A particle in an octomino

A B · · ·
· C · · ·
D E F G H

A to H are unit squares. Bound the lowest eigenvalue λ of the continuum −∇² in the lettered region, with ψ = 0 on its walls. How is the kinetic energy shared between the directions?

Bounds, including the ranges in percent, are rounded outwards (lower ones down, upper ones up). Gaps and those ranges come from the printed bounds.

Enlarging the region lowers λ, so the enclosing 5×3 box gives λ ≥ π²(1/25 + 1/9) ≥ 1.491. Rounding it into a disc of the same area 8 also lowers it (Faber–Krahn), so λ ≥ 2.4048²π/8 ≥ 2.271. Along a wall-to-wall chord of length ℓ, the kinetic energy is at least π²/ℓ² per unit probability. Summed over the axis-parallel chords through a point, 1/ℓ² is 1/25 + 1/9 = 34/225 in E; 1/9 + 1/4 = 13/36 in B; 1/25 + 1 = 26/25 in D, F, G and H; 1/9 + 1 = 10/9 in C; 1/4 + 1 = 5/4 in A. So λ ≥ 34π²/225 ≥ 1.491.

The inscribed 5×1 rectangle DEFGH gives λ ≤ 26π²/25 ≤ 10.27. A better trial state mixes the normalized ground states of three rectangles, each extended by zero: u₁ on DEFGH (5×1, level 10.27), u₂ on BCE (1×3, level 10.97) and u₃ on AB (2×1, level 12.34). Where they overlap, (∫uᵢuⱼ, ∫∇uᵢ·∇uⱼ) is (0.163, 0.244) for u₁u₂; (0.214, 0.767) for u₂u₃. These are rounded to the safe side, and ψ = 10u₁ + 9u₂ + 3u₃ has ∫ψ² ≥ 230.896 and ∫|∇ψ|² ≤ 2111.968, so λ ≤ 9.147.

Hersch's method gives each shared edge its own number p, and adds p∫ψ² over that edge to the energy on one side and −p∫ψ² on the other, which changes nothing in total. Each square then separates into intervals with these Robin coefficients at their ends (∞ at walls), and λ is at least the lowest square's level. The table gives each interval's two coefficients and its ground state, with rounded constants and coordinates measured within the square, and adds up the exact levels, each rounded down.

square | x ends: ground state | y ends: ground state | level ≥
A | (∞, −1.7): sinh(1.55x) | (∞, ∞): sin(πy) | −2.42 + 9.86 = 7.44
B | (1.7, ∞): sin(2.22(1−x)) | (0, ∞): cos(πy/2) | 4.94 + 2.46 = 7.40
C | (∞, ∞): sin(πx) | (−1.5, 0): cosh(1.62(1−y)) | 9.86 − 2.64 = 7.22
D | (∞, −1.7): sinh(1.55x) | (∞, ∞): sin(πy) | −2.42 + 9.86 = 7.44
E | (1.7, 1.6): cos(1.60x − 0.82) | (∞, 1.5): sin(2.17y) | 2.56 + 4.72 = 7.28
F | (−1.6, 1.6): exp(−1.6x) | (∞, ∞): sin(πy) | −2.56 + 9.86 = 7.30
G | (−1.6, 1.7): sinh(1.60(1−x) + 1.7) | (∞, ∞): sin(πy) | −2.55 + 9.86 = 7.31
H | (−1.7, ∞): sinh(1.55(1−x)) | (∞, ∞): sin(πy) | −2.42 + 9.86 = 7.44

Hence λ ≥ 7.22, set by C. Subdividing tightens this. Each row below uses the optimal p on its grid for the lower bound, and Rayleigh–Ritz with piecewise biquadratic functions for the upper one. Graded parts grow as 1:3:5:… from both ends.

parts per side | numbers p | functions | lower | upper | gap/upper | time
1 | 7 | 15 | 7.30 | 8.21 | 11% | 9 ms
2 equal | 46 | 93 | 7.41 | 8.07 | 8.2% | 10 ms
4 equal | 220 | 441 | 7.67 | 8.00 | 4.1% | 30 ms
8 equal | 952 | 1905 | 7.82 | 7.97 | 1.9% | 0.1 s
8 graded | 952 | 1905 | 7.887 | 7.954 | 0.84% | 90 ms
16 graded | 3952 | 7905 | 7.931 | 7.952 | 0.26% | 0.5 s

The certificate's 7.22 closes 87% of the gap between Faber–Krahn's 2.271 and the upper bound 7.952.

Let T be the ground state's kinetic energy along the x axis. Multiplying that term by t is the same as dividing lengths along the axis by √t, and the new level is at most 7.952 + (t − 1)T.

t | lower | upper | hence
0.25 | 3.3278 | 3.3350 | T ≤ 6.17
0.64 | 6.204 | 6.227 | T ≤ 4.86
0.81 | 7.141 | 7.170 | T ≤ 4.27
1.21 | 8.515 | 8.548 | T ≥ 2.68
1.44 | 8.970 | 9.002 | T ≥ 2.31
4 | 10.922 | 10.939 | T ≥ 0.990

With 7.931 ≤ λ ≤ 7.952, T is 33% to 54% of λ along x (the best trial state has 43.1%).